Temple and Schur bounds for V₄ as a three-armed star

All 4 sites are V⁴⁺ (s = 1/2). H = Σ J Sᵢ·Sⱼ over 3 bonds (model values, cm⁻¹):
J = 22 on 1–4
J = 20 on 1–2
J = 18 on 1–3
Bound E(S), the lowest energy of total spin S, and find the ground state's spin.

Bounds are rounded outwards (lower ones down, upper ones up), and the squared elements w and the terms of Schur's sum are rounded up. Errors and differences come from the printed numbers.

With S(…) summing spins, H is H₀ = 20 S₁·S(2,3,4) plus V = −2 S₁·S₃ + 2 S₁·S₄. If S(2,4) and S(2,3,4) have spins a and b, H₀ has Kambe's levels ε = −10 b(b+1) + 10 S(S+1) − 7.5. Piece by piece,
  −2 S₁·S₃ ≥ −2×(1/2)×(1/2) = −0.5
  2 S₁·S₄ ≥ −2×(1/2)×(1/2 + 1) = −1.5
So V ≥ −0.5 − 1.5 = −2.

By Weyl, a sector's nth level is at least its nth ε − 2; ρ is this bound for n = 2. Its first Kambe state has ⟨H⟩ = η ≥ E, where each bond of V adds J × projection factors × the dot product of the groups it joins. V's squared elements w to other states follow from 6j symbols, and only nonzero ones are listed. Temple gives E ≥ η − Σw/(ρ − η) if η < ρ. The Schur complement gives E ≥ L if L < ρ and Σ w/(ε − 2 − L) ≤ η − L.

S = 1, 3 multiplets: (a, b) = (1, 3/2) at ε = −25, (0, 1/2) at 5, (1, 1/2) at 5.
  η = −25 − 2×(1/3)×(−5/4) + 2×(1/3)×(−5/4) = −25, and ρ = 3.
  To (0, 1/2) at 5: w = 2²×1/6 < 0.6667
  To (1, 1/2) at 5: w = (−2×2 − 2)²×1/18 = 2
  Temple: E ≥ −25 − 2.6667/28 ≥ −25.0953.
  Schur: L = −25.095 works, as 0.6667/28.095 + 2/28.095 ≤ 0.02374 + 0.07119 = 0.09493 ≤ 0.095.

S = 0, 2 multiplets: (a, b) = (0, 1/2) at ε = −15, (1, 1/2) at −15.
  η = −15 − 2×(−3/4) + 0 = −13.5. The lowest ε is degenerate, so Weyl's E ≥ −17 stands.

Diagonalization certifies −25.08866 ≤ E(1) ≤ −25.08865. Errors from that upper end, relative to η − E ≈ −25 + 25.08865 = 0.08865, with Schur and Ritz keeping the lowest Kambe states exactly:
  Weyl: ≥ −27 (2156%)
  Temple: ≥ −25.0953 (7.5%)
  1 state: ≥ −25.095 (7.2%), ≤ −25 (100%)
With the true second level, about 4.47, in place of ρ, Temple's formula would give −25 − 2.6667/29.47 ≈ −25.0905, an error of 2.1%.

For other spins Weyl gives E(2) ≥ 13 from (1, 3/2). So S = 1 is lowest, by between −17 + 25.08865 = 8.08865 and −13.5 + 25.08866 = 11.58866 cm⁻¹.